Anticommuting sets for a cluster–Ising model on an infinite comb

Each site has a spin ½ with Pauli matrices X, Y, Z, and a string is a product of these. H is the sum of h over all shifts of the site numbers by multiples of 2. Enclose the ground-state energy per cell, e₀, for
  (a) h = −2Z₁X₃Z₄Z₅ − 2Z₁X₂ − X₁X₂ − 2X₁X₃
  (b) h = −4Z₁X₃Z₄Z₅ − Z₁X₂ + Y₁Y₂ + Y₁Y₃
  (c) h = −3Z₁X₃Z₄Z₅ − 2Z₁X₂ − 4X₁X₂ − 2X₁X₃

Bounds are rounded outwards (lower ones down, upper ones up). Percentages come from the rounded numbers as printed.

(a) Giving each term its own lowest eigenvalue, e₀ ≥ −7. After averaging the state over shifts, a string and its shifts have the same mean. These terms anticommute:
  Z₁X₃Z₄Z₅ with X₁X₂, X₁X₃, X₃X₄, X₃X₅, X₅X₆, X₅X₇
  Z₁X₂ with X₁X₂, X₁X₃
  X₁X₃ with Z₃X₅Z₆Z₇, Z₃X₄
A sum Σ aP of mutually anticommuting strings squares to Σ a², so it is at least −√(Σ a²). Splitting the terms into such groups,
  −X₁X₂ − 2Z₁X₂ ≥ −√(1 + 4) = −√5
  −2X₁X₃ − 2Z₁X₃Z₄Z₅ ≥ −√(4 + 4) = −2√2
and e₀ ≥ −2√2 − √5 ≥ −5.0645.

Putting a = ⟨P⟩ gives Σ⟨P⟩² ≤ 1 on any such set. These inequalities can be added with weights, even where the sets overlap. The weighted sets
  2 × {Z₁X₂, X₁X₂}
  1 × {Z₁X₂, X₁X₃}
  3 × {Z₁X₃Z₄Z₅, X₁X₃}
add up to 3⟨Z₁X₃Z₄Z₅⟩² + 3⟨Z₁X₂⟩² + 2⟨X₁X₂⟩² + 4⟨X₁X₃⟩² ≤ 6. By Cauchy–Schwarz, with each squared coupling divided by its coefficient in that sum,
  ⟨h⟩² ≤ 6·(4/3 + 4/3 + 1/2 + 4/4) = 25,
so e₀ ≥ −5.

For an upper bound, start from the uniform mixture with Z₁X₂ = Z₃X₄ = Z₁X₃Z₄Z₅ = Z₃X₅Z₆Z₇ = 1, repeated every four sites. With c = cos θ and s = sin θ, U = exp(iθG/2) has U†PU = cP + i·sPG if P anticommutes with G. Apply U, with all its repeats, in turn for
  G = X₁Y₃X₄, c₁ = 40/41, s₁ = −9/41
  G = X₃Y₅X₆, c₂ = 40/41, s₂ = −9/41
Only products of the fixed strings have nonzero means in the starting state, so ⟨Z₁X₃Z₄Z₅⟩ = ⟨Z₃X₅Z₆Z₇⟩ = c₁²c₂² = 2560000/2825761, ⟨Z₁X₂⟩ = ⟨Z₃X₄⟩ = c₁c₂ = 1600/1681, ⟨X₁X₂⟩ = ⟨X₃X₄⟩ = 0, ⟨X₁X₃⟩ = −s₁c₂ = 360/1681, ⟨X₃X₅⟩ = −c₁s₂ = 360/1681. The terms of h and of its shift by 2 give e₀ ≤ [−2·(2560000/2825761) − 2·(1600/1681) − 2·(360/1681) − 2·(2560000/2825761) − 2·(1600/1681) − 2·(360/1681)]/2 ≤ −4.1438.

Hence −5 ≤ e₀ ≤ −4.1438, a gap of 21% of the trial energy's depth below the spectrum's mean (at 0). A ring of 12 sites gives −4.252 (uncertified).

(b) Term by term, e₀ ≥ −7. These terms anticommute:
  Z₁X₃Z₄Z₅ with Y₁Y₂, Y₅Y₆, Y₅Y₇
  Z₁X₂ with Y₁Y₃
  Y₁Y₃ with Z₃X₅Z₆Z₇, Z₃X₄
Grouping the terms,
  −Z₁X₂ + Y₁Y₃ ≥ −√(1 + 1) = −√2
  Y₁Y₂ − 4Z₁X₃Z₄Z₅ ≥ −√(1 + 16) = −√17
and e₀ ≥ −√2 − √17 ≥ −5.5374.

The weighted sets
  2 × {Z₁X₂, Y₁Y₃}
  5 × {Z₁X₃Z₄Z₅, Y₁Y₂}
  3 × {Y₁Y₃, Z₃X₅Z₆Z₇}
add up to 8⟨Z₁X₃Z₄Z₅⟩² + 2⟨Z₁X₂⟩² + 5⟨Y₁Y₂⟩² + 5⟨Y₁Y₃⟩² ≤ 10. By Cauchy–Schwarz,
  ⟨h⟩² ≤ 10·(16/8 + 1/2 + 1/5 + 1/5) = 29,
so e₀ ≥ −√29 ≥ −5.3852.

For an upper bound, take the uniform mixture with Z₁X₂ = Z₁X₃Z₄Z₅ = 1, repeated every two sites. Only products of the fixed strings have nonzero means, so ⟨Y₁Y₂⟩ = ⟨Y₁Y₃⟩ = 0. This gives ⟨h⟩ = −4 − 1 = −5.

Hence −5.3852 ≤ e₀ ≤ −5, a gap of 7.7% of the trial energy's depth below the spectrum's mean (at 0). A ring of 12 sites gives −5.106.

(c) Term by term, e₀ ≥ −11. These terms anticommute:
  Z₁X₃Z₄Z₅ with X₁X₂, X₁X₃, X₃X₄, X₃X₅, X₅X₆, X₅X₇
  Z₁X₂ with X₁X₂, X₁X₃
  X₁X₃ with Z₃X₅Z₆Z₇, Z₃X₄
Grouping the terms,
  −4X₁X₂ − 3Z₁X₃Z₄Z₅ ≥ −√(16 + 9) = −5
  −2Z₁X₂ − 2X₁X₃ ≥ −√(4 + 4) = −2√2
and e₀ ≥ −5 − 2√2 ≥ −7.8285.

The weighted sets
  5 × {Z₁X₂, X₁X₂}
  3 × {Z₁X₃Z₄Z₅, X₁X₂}
  4 × {Z₁X₃Z₄Z₅, X₁X₃}
add up to 7⟨Z₁X₃Z₄Z₅⟩² + 5⟨Z₁X₂⟩² + 8⟨X₁X₂⟩² + 4⟨X₁X₃⟩² ≤ 12. By Cauchy–Schwarz,
  ⟨h⟩² ≤ 12·(9/7 + 4/5 + 16/8 + 4/4) = 2136/35,
so e₀ ≥ −7.8121.

For an upper bound, start from the uniform mixture with X₁X₂ = X₁X₃ = 1, repeated every two sites. Apply U, with all its repeats, in turn for
  G = Y₁, c₁ = 24/25, s₁ = 7/25
  G = Z₁Y₄Z₅, c₂ = 40/41, s₂ = 9/41
Then ⟨Z₁X₃Z₄Z₅⟩ = c₁c₂²s₂ = 13824/68921, ⟨Z₁X₂⟩ = s₁c₂ = 56/205, ⟨X₁X₂⟩ = c₁c₂³ = 61440/68921, ⟨X₁X₃⟩ = c₁²c₂⁴ = 2359296/2825761. This gives ⟨h⟩ = −3·(13824/68921) − 2·(56/205) − 4·(61440/68921) − 2·(2359296/2825761) ≤ −6.3837.

Hence −7.8121 ≤ e₀ ≤ −6.3837, a gap of 22% of the trial energy's depth below the spectrum's mean (at 0). A ring of 12 sites gives −6.518.